An image state above a polarizable sheet in a pressing field

A sheet with screening length r₀ = 200 gives v = 0.25/z − 0.25∫₀^∞ e^(−t) dt/(z + 100t). In atomic units H = −½ d²/dz² + V on the continuum z > 0, with a hard wall at 0 and V = −v + 0.001z. Enclose E, the lowest level.

Bounds are rounded outwards (lower ones down, upper ones up), and coefficients so as to raise the parabola. Gaps and percentages come from the printed numbers.

Near 0, v ≈ 0.25/z − 0.0025 ln(56.15/z), and far out v ≈ 25/z² − 5000/z³. Since V ≥ −0.25/z, the Coulomb level with no nodes, n = 1, gives E ≥ −0.25²/(2·1²) = −1/32. V is concave in z², so it lies below the parabola −0.0376 + 0.0003106z² that touches at z = 7.8. Its frequency is ω = √0.0006212, so E ≤ −0.0376 + 1.5ω ≤ −0.00021.

The positive function ψ = z (z + 320)^(246.4) exp(−1.02z) has
  Hψ/ψ = V − 0.5202 + 0.25/z + 252.098/(z + 320) − 30233.28/(z + 320)².
Interval arithmetic shows that this exceeds −0.0194 everywhere, so by Barta's theorem E does too.
Some values, each from the unrounded v:
z | z·v | V | parabola | Hψ/ψ
0.2 | 0.247 | −1.24 | −0.0376 | −0.0134
0.6 | 0.243 | −0.405 | −0.0375 | −0.0160
1 | 0.240 | −0.239 | −0.0373 | −0.0171
3 | 0.227 | −0.0727 | −0.0348 | −0.0189
4 | 0.222 | −0.0515 | −0.0326 | −0.0191
6 | 0.213 | −0.0296 | −0.0264 | −0.0193
8 | 0.206 | −0.0178 | −0.0177 | −0.0191
10 | 0.200 | −0.00996 | −0.00654 | −0.0189
30 | 0.158 | 0.0247 | 0.242 | −0.0137

Temple's E ≥ ⟨H⟩ − variance/(ρ − ⟨H⟩) needs a floor ρ under all but one level. Counting nodes in a staircase below V gives ρ = 0.0143. The trial φ = z (1 − 0.04z)exp(−0.21z) has Hφ = z (−0.02885 + 0.000882z)exp(−0.21z) + (V + 0.25/z)φ, so ⟨H⟩ ≈ 0.03470 − 0.05915 + 0.00558 = −0.01887, the first term being kinetic, with variance 9.34e-7. Subtracting 9.34e-7/0.0332 gives E ≥ −0.01890.

Lehmann's and Ritz's bounds from z (1 + (α − 0.25)z)exp(−αz), with a geometric sequence of α chosen afresh in each row. The moments (uncertified) are Ritz's, and the variance is that of the mixture with the highest Temple bound. Gaps are relative to the last ⟨v⟩.
functions | first α | ratio | ⟨z⟩ | ⟨v⟩ | variance | lower | upper | gap/⟨v⟩ | seconds, given the α
1 | 0.21 | – | 5.58 | 0.0591 | 9.3e-7 | −0.018897 | −0.018868 | 4.9e-4 | 0.01
2 | 0.33 | 1.3 | 5.61 | 0.0590 | 3.3e-8 | −0.01888800 | −0.01888706 | 1.6e-5 | 0.01
3 | 0.24 | 1.3 | 5.60 | 0.0591 | 2.2e-8 | −0.01888799 | −0.01888757 | 7.1e-6 | 0.02
5 | 0.3 | 1.2 | 5.60 | 0.0590 | 2.7e-9 | −0.018887653 | −0.018887582 | 1.2e-6 | 0.03
8 | 0.2 | 1.3 | 5.60 | 0.0590 | 2.9e-10 | −0.0188875963 | −0.0188875875 | 1.5e-7 | 0.03

So −0.0188875963 ≤ E ≤ −0.0188875875. Half of the variance comes from z < 25 with one function, and from z < 0.17 with 8. Relative to ⟨v⟩, the earlier lower bounds fall short of the best upper one by 21% (Coulomb) and 0.87% (Barta).

Varying r₀:
r₀ | parabola | lower | upper
70 | 0.00434 | −0.012720 | −0.012718
140 | 0.00114 | −0.017130 | −0.017129
200 | −0.00021 | −0.018888 | −0.018887
280 | −0.00129 | −0.020258 | −0.020257
560 | −0.00301 | −0.022337 | −0.022336